Casimir bounds for spins 3/2 on a pentagonal prism with all its sides capped

All 15 sites have spin s = 3/2. H = Σ J Sᵢ·Sⱼ over 35 bonds:
J = 1 on the path 1–2–…–5, the path 6–7–…–10, 1–5, 1–6, 1–11, 1–15, 2–7, 2–11, 2–12, 3–8, 3–12, 3–13, 4–9, 4–13, 4–14, 5–10, 5–14, 5–15, 6–10, 6–11, 6–15, 7–11, 7–12, 8–12, 8–13, 9–13, 9–14, 10–14, 10–15
Bound E₀, the lowest of its 1.1×10⁹ energies, by splitting H into solvable pieces.

Bounds, including those in the coupled state's steps, are rounded outwards (lower ones down, upper ones up). Gaps, the slack and its shares come from the printed numbers.

If H is a sum of pieces, E₀ is at least the sum of their lowest eigenvalues. S(A) sums the spins on the sites A, so S(A)² = Σ s(s+1) + 2Σ Sᵢ·Sⱼ. Two such spins of sizes a and b, coupled to c (written a ⊗ b → c), have S(A)·S(B) = [c(c+1) − a(a+1) − b(b+1)]/2. Images are under the 20 symmetries generated by (2 5)(3 4)(7 10)(8 9)(11 15)(12 14), (1 2)(3 5)(6 7)(8 10)(12 15)(13 14) and (1 6)(2 7)(3 8)(4 9)(5 10).

Minimizing each bond, E₀ ≥ −35×(3/2)×(3/2 + 1) = −131.25. That would need S₁·S(2,5,6,11,15) = −5×3.75 = −18.75, below its minimum −12.75.

A star is a site with some of its neighbours. A linear program shares the couplings among stars:
  0.5 S₁·S(2,5,6,11,15) ≥ −0.5×(3/2)×(15/2 + 1) = −6.375 [10 images]
  0.5 S₁₁·S(1,2,6,7) ≥ −0.5×(3/2)×(6 + 1) = −5.25; likewise S₁₂·S(2,3,7,8), S₁₃·S(3,4,8,9), S₁₄·S(4,5,9,10) and S₁₅·S(1,5,6,10)
Pairs in several pieces get their full J: 2×0.5 = 1 on 1–2, 1–6, 1–11 (and pairs equivalent by symmetry). So E₀ ≥ −10×6.375 − 5×5.25 = −90. No weights do better: ⟨Sᵢ·Sⱼ⟩ = −2.25 on 1–2; −3 on 1–6; −2.625 on 1–11 (and images) obeys all such inequalities at this energy. But it makes S(1,6,11)² = 11.25 + 2×(−3 − 2×2.625) = −5.25, below its minimum 0.75.

Adding triangles:
  (1/6) S₁·S(2,5,6) ≥ −(1/6)×(3/2)×(9/2 + 1) = −11/8 [10 images]
  (1/3) S(1,2,11)² ≥ (1/3)×(1/2)×(3/2) = 1/4 [10 images]
  (1/6) S(1,6,11)² ≥ (1/6)×(1/2)×(3/2) = 1/8 [10 images]
Pairs in several pieces get their full J: 2/3 + 2×1/6 = 1 on 1–2; 2×1/3 + 2×1/6 = 1 on 1–6; 2/3 + 1/3 = 1 on 1–11 (and pairs equivalent by symmetry). Subtract the squares' s(s+1) terms, 15×(15/4) = 225/4. So E₀ ≥ −10×11/8 + 10×1/4 + 10×1/8 − 225/4 = −265/4. Bicliques such as S(1,7)·S(2,6,11) gain nothing.

S(A)², S(B)² and S(A)·S(B) commute, so mixed pieces are solvable too, bonded or not:
  −(3/100) S₁·S(2,3,4,7,12) + (3/200) S(2,3,4,7,12)² is least at 3/2 ⊗ 3/2 → 3: −(3/100)×(9/4) + (3/200)×(15/4) = −9/800 [20 images]
  (83/250) S₁·S(2,5,6,11,15) + (27/500) S(2,5,6,11,15)² is least at 3/2 ⊗ 9/2 → 3: (83/250)×(−33/4) + (27/500)×(99/4) = −561/400 [10 images]
  −(3/250) S(1,2,9)·S(3,4,6) + (3/500) S(1,2,9)² + (3/500) S(3,4,6)² is least at 1/2 ⊗ 1/2 → 1: −(3/250)×(1/4) + (3/500)×(3/4) + (3/500)×(3/4) = 3/500 [10 images]
  −(27/500) S(1,11)·S(7,8,12) + (3/250) S(1,11)² + (33/1000) S(7,8,12)² is least at 1 ⊗ 1/2 → 3/2: −(27/500)×(1/2) + (3/250)×2 + (33/1000)×(3/4) = 87/4000 [20 images]
  (13/50) S₁₁·S(1,2,6,7) + (33/500) S(1,2,6,7)² is least at 3/2 ⊗ 2 → 1/2: (13/50)×(−9/2) + (33/500)×6 = −387/500 [5 images]
  −(27/125) S₁·S₇ ≥ −(27/125)×(3/2)×(3/2) = −243/500; likewise S₁·S₁₀, S₂·S₆, S₂·S₈, S₃·S₇, S₃·S₉, S₄·S₈, S₄·S₁₀, S₅·S₆ and S₅·S₉
Pairs in several pieces get their full J: 2×83/250 + 33/250 + 2×33/500 + 4×3/100 + 2×3/250 − 3/250 − 2×3/100 = 1 on 1–2; 27/250 + 2×3/100 − 4×3/250 − 4×3/100 = 0 on 1–3; 2×83/250 + 2×33/250 + 4×3/100 − 4×3/250 = 1 on 1–6; 33/250 + 2×27/250 + 2×3/100 − 2×3/250 − 2×3/100 − 2×27/500 − 27/125 = 0 on 1–7; 2×3/100 + 4×3/250 − 2×27/500 = 0 on 1–8; 83/250 + 13/50 + 2×27/250 + 2×33/500 + 3×3/100 + 3/125 − 27/500 = 1 on 1–11; 27/250 + 3/100 − 3/100 − 2×27/500 = 0 on 1–12; 2×27/250 − 4×27/500 = 0 on 11–12 (and pairs equivalent by symmetry). Subtract the squares' s(s+1) terms, (417/50)×(15/4) = 1251/40. So E₀ ≥ −20×9/800 − 10×561/400 + 10×3/500 + 20×87/4000 − 5×387/500 − 10×243/500 − 1251/40 = −1344/25.

Any state's mean energy bounds E₀ from above. A collinear state with 2, 3, 5, 6, 7, 9 down frustrates 1–11, 1–15, 2–3, 2–7, 4–13, 4–14, 6–7, 8–12, 8–13, 10–14, 10–15 and gives −24×2.25 + 11×2.25 = −29.25. In a coupled state Sᵢ acts as gᵢS(A) (projection theorem), with g = 1 at first. Joining A to B adds the energy K times the product S(A)·S(B), where K = Σ J gᵢgⱼ over the bonds between them:
  Align S(1,7,10) to 9/2: g = 1/3.
  Align S(2,8,14) to 9/2: g = 1/3.
  Align S(3,5,9) to 9/2: g = 1/3.
  S(2,8,14) with S₁₂, 9/2 ⊗ 3/2 → 3: product (12 − 24.75 − 3.75)/2 = −8.25, K = 2×1×(1/3) = 2/3, energy −5.5; g scales by (24.75 − 8.25)/12 = 11/8 and −3/8.
  S(2,8,12,14) with S₁₅, 3 ⊗ 3/2 → 9/2: product (24.75 − 12 − 3.75)/2 = 4.5, K = 0, energy 0; g scales by (12 + 4.5)/24.75 = 2/3 and 1/3.
  S(3,5,9) with S₄, 9/2 ⊗ 3/2 → 3: product (12 − 24.75 − 3.75)/2 = −8.25, K = 3×1×(1/3) = 1, energy −8.25; g scales by (24.75 − 8.25)/12 = 11/8 and −3/8.
  S(3,4,5,9) with S₁₁, 3 ⊗ 3/2 → 9/2: product (24.75 − 12 − 3.75)/2 = 4.5, K = 0, energy 0; g scales by (12 + 4.5)/24.75 = 2/3 and 1/3.
  S(2,8,12,14,15) with S(3,4,5,9,11), 9/2 ⊗ 9/2 → 5: product (30 − 24.75 − 24.75)/2 = −9.75, K = 5×1×(11/36)×(11/36) + 2×1×(11/36)×(1/3) + 2×1×(−1/4)×(11/36) = 671/1296, energy < −5.048; g scales by 1/2 and 1/2.
  S(2,3,4,5,8,9,11,12,14,15) with S₁₃, 5 ⊗ 3/2 → 7/2: product (15.75 − 30 − 3.75)/2 = −9, K = 3×1×(11/72) + 1×(−1/8) = 1/3, energy −3; g scales by (30 − 9)/15.75 = 4/3 and −1/3.
  S(2,3,4,5,8,9,11…15) with S₆, 7/2 ⊗ 3/2 → 5: product (30 − 15.75 − 3.75)/2 = 5.25, K = 2×1×(2/9) = 4/9, energy 7/3; g scales by (15.75 + 5.25)/30 = 7/10 and 3/10.
  S(1,7,10) with S(2…6,8,9,11…15), 9/2 ⊗ 5 → 1/2: product (0.75 − 24.75 − 30)/2 = −27, K = 7×1×(77/540)×(1/3) + 3×1×(3/10)×(1/3) + 4×1×(7/45)×(1/3) + 1×(−7/60)×(1/3) = 649/810, energy −649/30.
So E₀ ≤ −5.5 − 8.25 − 5.048 − 3 + 7/3 − 649/30 = −41.098, with S = 1/2.

method | certified E₀ | relative gap to −46.362
35 bonds | ≥ −131.250 | 183%
+ 315 stars | ≥ −90.000 | 94%
+ 20 triangles | ≥ −66.250 | 43%
+ 40 bicliques | ≥ −66.250 | 43%
75 pieces as above | ≥ −53.760 | 16%
best mixed pieces found on pairs, ≤ 6 connected sites, stars or bicliques (0.1 s) | ≥ −53.505 | 15%
SDP, ⟨O†O⟩ ≥ 0 for O linear in the spins (10 moments, <0.1 s) | ≥ −62.439 | 35%
SDP, O quadratic (339 moments, 0.4 s) | ≥ −48.555 | 4.7%
collinear | ≤ −29.250 | 37%
coupled | ≤ −41.098 | 11%
matrix-product state (80 multiplets kept, S = 3/2, 5 s) | ≤ −46.362 | 0

Uncertified ⟨Sᵢ·Sⱼ⟩, averaged over images, in the matrix-product state (coupled state in brackets): −1.46 (−1.79) on 1–2, −1.81 (−1.79) on 1–6, −1.13 (−0.72) on 1–11. The last split's slack, −46.362 + 53.76 = 7.398, divides among its pieces by how far their means in that state (from unrounded correlations) exceed their minima:
piece | mean | minimum | share with images
−0.054 S(1,11)·S(7,8,12) + 0.012 S(1,11)² + 0.033 S(7,8,12)² | 0.139 | 87/4000 | 32%
−0.03 S₁·S(2,3,4,7,12) + 0.015 S(2,3,4,7,12)² | 0.050 | −9/800 | 17%
−0.216 S₁·S₇ | −0.365 | −0.486 | 16%
0.332 S₁·S(2,5,6,11,15) + 0.054 S(2,5,6,11,15)² | −1.29 | −1.4025 | 15%
0.26 S₁₁·S(1,2,6,7) + 0.066 S(1,2,6,7)² | −0.61 | −0.774 | 11%
−0.012 S(1,2,9)·S(3,4,6) + 0.006 S(1,2,9)² + 0.006 S(3,4,6)² | 0.071 | 0.006 | 9%